Three qubits on a triangle with XY exchange, and one mode with transverse coupling

With Pauli matrices X, Y, Z and an untruncated oscillator a, in units of a's quantum,
H = X₁X₂ + Y₁Y₂ + X₁X₃ + Y₁Y₃ + X₂X₃ + Y₂Y₃ + a†a + 0.8(X₁ + X₂ + X₃)(a + a†).
Bound the ground energy E from below, by sums of squares and by constraints on the ground state's moments.

Bounds are rounded outwards (lower ones down, upper ones up). Gaps and percentages come from the printed numbers, unless stated otherwise.

H is real and commutes with X₁X₂X₃, Y₁Y₂Y₃(−1)^(a†a) and permutations of the qubits. A Ritz state with up to 25 quanta gives E ≤ −2.99777549, which is S ≈ 0.998 below the uncoupled level at −2.000. Dropping the square A†A with A = 0.8(X₁ + X₂ + X₃) + a leaves −1.92 − 0.28(X₁X₂ + X₁X₃ + X₂X₃) + Y₁Y₂ + Y₁Y₃ + Y₂Y₃, so E ≥ −3.5311, a gap of 0.53 S.

Any other squares A†A may be dropped too, if what remains acts on the qubits alone. Letting A combine a, a† and qubit operators of the same symmetry gives −3.0260, closing 95% of that gap. Further terms in A, the best pair first, with the runners-up in brackets:
(X₁X₂a + X₁X₃a + X₂X₃a) and (X₁X₂a† + X₁X₃a† + X₂X₃a†): −3.0067, 98% closed (in their place, the pair with (Z₁Z₂a + Z₁Z₃a + Z₂Z₃a) would reach about −3.0100 and that with (Y₁Y₂a + Y₁Y₃a + Y₂Y₃a) −3.0183).
(Z₁Z₂a + Z₁Z₃a + Z₂Z₃a) and (Z₁Z₂a† + Z₁Z₃a† + Z₂Z₃a†): −2.9989, 99.8% closed (in their place, the pair with (Y₁Y₂a + Y₁Y₃a + Y₂Y₃a) would reach about −3.0013 and that with (i(X₁Y₂Z₃a + X₁Z₂Y₃a + Y₁X₂Z₃a + Y₁Z₂X₃a + Z₁X₂Y₃a + Z₁Y₂X₃a)) −3.0067).

Pruned and rounded, such a certificate is H = R + Σ Qᵢⱼvᵢ†vⱼ, with Q positive semidefinite and given by its lower triangle:
v = (X₁ + X₂ + X₃, i(Y₁Z₂ + Z₁Y₂ + Y₁Z₃ + Z₁Y₃ + Y₂Z₃ + Z₂Y₃), X₁Y₂Y₃ + Y₁X₂Y₃ + Y₁Y₂X₃, a, a†),
Q = [0.649; 0.108, 0.075; 0.032, 0.1, 0.164; 0.75, 0.055, −0.081, 0.956; 0.05, 0.055, 0.081, 0, 0.044].
Expanding reproduces H's terms with oscillators, here up to adjoints and relabelling:
X₁a: 0.75 + 0.05 = 0.8
a†a: 0.956 + 0.044 = 1
iY₁Z₂a: −0.055 + 0.055 = 0
X₁Y₂Y₃a: −0.081 + 0.081 = 0
What remains is R = −2.933 − 0.048(X₁X₂ + X₁X₃ + X₂X₃) − 0.046(Y₁Y₂ + Z₁Z₂ + Y₁Y₃ + Z₁Z₃ + Y₂Y₃ + Z₂Z₃), whose lowest eigenvalue gives E ≥ −3.077. This short version closes 85% of the first gap.

Allowing every A that is linear in the oscillator is the same as minimizing ⟨H⟩ over moments of degree 2 with all ⟨A†A⟩ ≥ 0, and gives −2.9977825. An eigenstate also has ⟨[H, O]⟩ = 0, which that optimum violates. Of the most violated cases, these four gain most, with shares from unrounded bounds:
[H, X₁Z₂Z₃a] = −0.8Z₂Z₃ − 0.8i(X₁Y₂Z₃ + X₁Z₂Y₃) − 2i(Y₂Z₃a + Z₂Y₃a) − X₁Z₂Z₃a − 1.6i(X₁Y₂Z₃a² + X₁Y₂Z₃a†a + X₁Z₂Y₃a² + X₁Z₂Y₃a†a) has the mean 0.0026. Imposed alone, it closes 21% of what is left.
[H, X₁Y₂Y₃a] = −0.8Y₂Y₃ + 0.8i(X₁Y₂Z₃ + X₁Z₂Y₃) − 2i(Z₁Y₂a + Z₁Y₃a − Y₂Z₃a − Z₂Y₃a) − X₁Y₂Y₃a + 1.6i(X₁Y₂Z₃a² + X₁Y₂Z₃a†a + X₁Z₂Y₃a² + X₁Z₂Y₃a†a) has the mean −0.0026. Imposed alone, it closes 14% of what is left.
[H, X₁X₂a²] = −1.6(X₁a + X₂a) − 1.6X₁X₂X₃a − 2X₁X₂a² − 2i(X₁Z₂Y₃a² + Z₁X₂Y₃a²) has the mean 0.0033. Imposed alone, it closes 4.3% of what is left.
[H, iY₁Z₂a] = 0.8(Y₁Y₂ − Z₁Z₂) − 0.8iY₁Z₂X₃ − 2X₂a − iY₁Z₂a − 2(Y₁X₂Y₃a − Y₁Y₂X₃a + Z₁Z₂X₃a) + 1.6(Y₁Y₂a² + Y₁Y₂a†a − Z₁Z₂a² − Z₁Z₂a†a) has the mean −0.0027. Imposed alone, it closes under 1% of what is left.
A ground state has ⟨O†[H, O]⟩ ≥ 0 as well, since O cannot lower its energy. One case limits the fourth moment:
O = a²: ⟨1.6(X₁a†²a + X₂a†²a + X₃a†²a) + 2a†²a²⟩ ≤ 0.

In the table O runs over the products whose commutator fits the degree, and ⟨Oᵢ†[H, Oⱼ]⟩ is a positive matrix. A row keeps the bound from a subset of its constraints if that came out higher.
constraints | moments | lower bound | gap/S | time
degree 2: squares | 17 | −2.9977825 | 7.0e-6 | 20 ms
and [H, O] | 17 | −2.9977774 | 1.9e-6 | 20 ms
and O†[H, O] | 17 | −2.9977774 | 1.9e-6 | 60 ms
degree 4: squares alone | 41 | −2.9977825 | 7.0e-6 | 50 ms
and O†[H, O] for O = a² | 41 | −2.9977772 | 1.7e-6 | 50 ms
and [H, O] | 41 | −2.99777640 | 9.1e-7 | 50 ms
and O†[H, O] | 41 | −2.99777640* | 9.1e-7 | 0.6 s
*Proved, but the solver was too inaccurate to tell whether these constraints give more.
Squares of degree 4 alone gain nothing, as their quartic terms cannot cancel. The solver's residuals are bounded with the ground state's ‖aᵏψ‖ ≤ 2.4ᵏ, which follows from taking those powers for O. Maximizing ⟨H⟩ under the last row's constraints gives E ≤ −2.63 with no trial state.

With ⟨H⟩ held below the Ritz bound, the sixth row encloses these moments of the equal mixture of ground states:
moment | first row's optimum (uncertified) | proved
⟨X₁X₂⟩ | 0.973 | [0.9727, 0.9728]
⟨Y₁Y₂⟩ | −0.144 | [−0.1442, −0.1441]
⟨X₁a⟩ | −2.278 | [−2.2783, −2.2782]
⟨a²⟩ | 5.468 | [5.4678, 5.4680]
⟨a†a⟩ | 5.452 | [5.4521, 5.4523]